Eight impenetrable particles of unequal masses

Point particles of masses 4, 3, 6, 4, 2, 2, 4 and 4 keep that order in a hard box of length 1. H = −Σ(1/mᵢ)∂ᵢ², and ψ vanishes at every contact, so this is a billiard in an 8-simplex. Bound its ground energy E, in units of π².

Bounds are rounded outwards (lower ones down, upper ones up). Percentages come from the printed bounds.

Equal masses m are free fermions with E = 204/m, and adding mass lowers E, so 34 ≤ E ≤ 102.

Let s₀, …, s₈ be the gaps. Their product φ is positive, and its local energy Hφ/φ, whose minimum is a lower bound (Barta), is 1/(2s₀s₁) + 2/(3s₁s₂) + 1/(3s₂s₃) + 1/(2s₃s₄) + 1/(s₄s₅) + 1/(s₅s₆) + 1/(2s₆s₇) + 1/(2s₇s₈). Apply AM–GM with the weights (8, 7, 5, 6, 8, 8, 5, 8)/55. The resulting monomial is least at s = (8, 15, 12, 11, 14, 16, 13, 13, 8)/110, so π²E ≥ 8×55³/(8¹⁶·11¹¹·12¹²·13²⁶·14¹⁴·15¹⁵·16³²·20⁵·21⁷·24⁶·30⁵·32¹⁶)^(1/55), or E ≥ 37.53.

Dropping the kinetic energy of every (k + 1)-th particle turns it into a wall that may stand anywhere. A block between walls costs e/length², and by Hölder the blocks together cost at least (Σ∛e)³. Unequal blocks are triangles and tetrahedra, certified by finite elements. Their e and all cube roots are rounded down.

k | frozen particles | blocks' masses and e | cost
1 | 1, 3, 5, 7 | (3) 1/3; (4) 1/4; (2) 1/2; (4) 1/4 | (0.693 + 0.629 + 0.793 + 0.629)³ ≥ 20.66
1 | 2, 4, 6, 8 | (4) 1/4; (6) 1/6; (2) 1/2; (4) 1/4 | (0.629 + 0.550 + 0.793 + 0.629)³ ≥ 17.59
2 | 1, 4, 7 | (3, 6) 1.214; (2, 2) 5/2; (4) 1/4 | (1.066 + 1.357 + 0.629)³ ≥ 28.42
2 | 2, 5, 8 | (4) 1/4; (6, 4) 1.031; (2, 4) 1.821 | (0.629 + 1.010 + 1.221)³ ≥ 23.39
2 | 3, 6 | (4, 3) 1.450; (4, 2) 1.821; (4, 4) 5/4 | (1.131 + 1.221 + 1.077)³ ≥ 40.31
3 | 1, 5 | (3, 6, 4) 3.506; (2, 4, 4) 4.581 | (1.519 + 1.660)³ ≥ 32.12
3 | 2, 6 | (4) 1/4; (6, 4, 2) 4.058; (4, 4) 5/4 | (0.629 + 1.595 + 1.077)³ ≥ 35.96
3 | 3, 7 | (4, 3) 1.450; (4, 2, 2) 5.629; (4) 1/4 | (1.131 + 1.778 + 0.629)³ ≥ 44.28
3 | 4, 8 | (4, 3, 6) 3.381; (2, 2, 4) 5.629 | (1.500 + 1.778)³ ≥ 35.22

Each particle moves in k of its k + 1 rows, so E ≥ 20.66 + 17.59 ≥ 38.25, E ≥ (28.42 + 23.39 + 40.31)/2 ≥ 46.06 and E ≥ (32.12 + 35.96 + 44.28 + 35.22)/3 ≥ 49.19. From above, try Πsᵃ, with a power a for each gap.

gap | adjacent Σ1/m | a | Σ(1/m)/(2a − 1) | mean s
s₀ | 1/4 | 5/4 | 1/6 | 3.5/37 = 0.095
s₁ | 1/4 + 1/3 = 7/12 | 3/2 | 7/24 | 4/37 = 0.108
s₂ | 1/3 + 1/6 = 1/2 | 3/2 | 1/4 | 4/37 = 0.108
s₃ | 1/6 + 1/4 = 5/12 | 3/2 | 5/24 | 4/37 = 0.108
s₄ | 1/4 + 1/2 = 3/4 | 7/4 | 3/10 | 4.5/37 = 0.122
s₅ | 1/2 + 1/2 = 1 | 2 | 1/3 | 5/37 = 0.135
s₆ | 1/2 + 1/4 = 3/4 | 7/4 | 3/10 | 4.5/37 = 0.122
s₇ | 1/4 + 1/4 = 1/2 | 3/2 | 1/4 | 4/37 = 0.108
s₈ | 1/4 | 5/4 | 1/6 | 3.5/37 = 0.095

With Σ(2a + 1) = 37 and the fourth column's sum, Dirichlet's integral gives π²E ≤ 36×35×(34/15)/4. A polynomial factor improves on it:

degree | terms | E ≤ | excess over 49.19 | time
0 | 1 | 72.35 | 47% | 5 ms
1 | 9 | 71.76 | 46% | 7 ms
2 | 45 | 66.81 | 36% | 10 ms
3 | 165 | 65.44 | 33% | 60 ms

So 49.19 ≤ E ≤ 65.44, where the lower bound is that of k = 3. The last trial state has the mean gaps (0.086, 0.113, 0.109, 0.104, 0.126, 0.140, 0.126, 0.109, 0.087).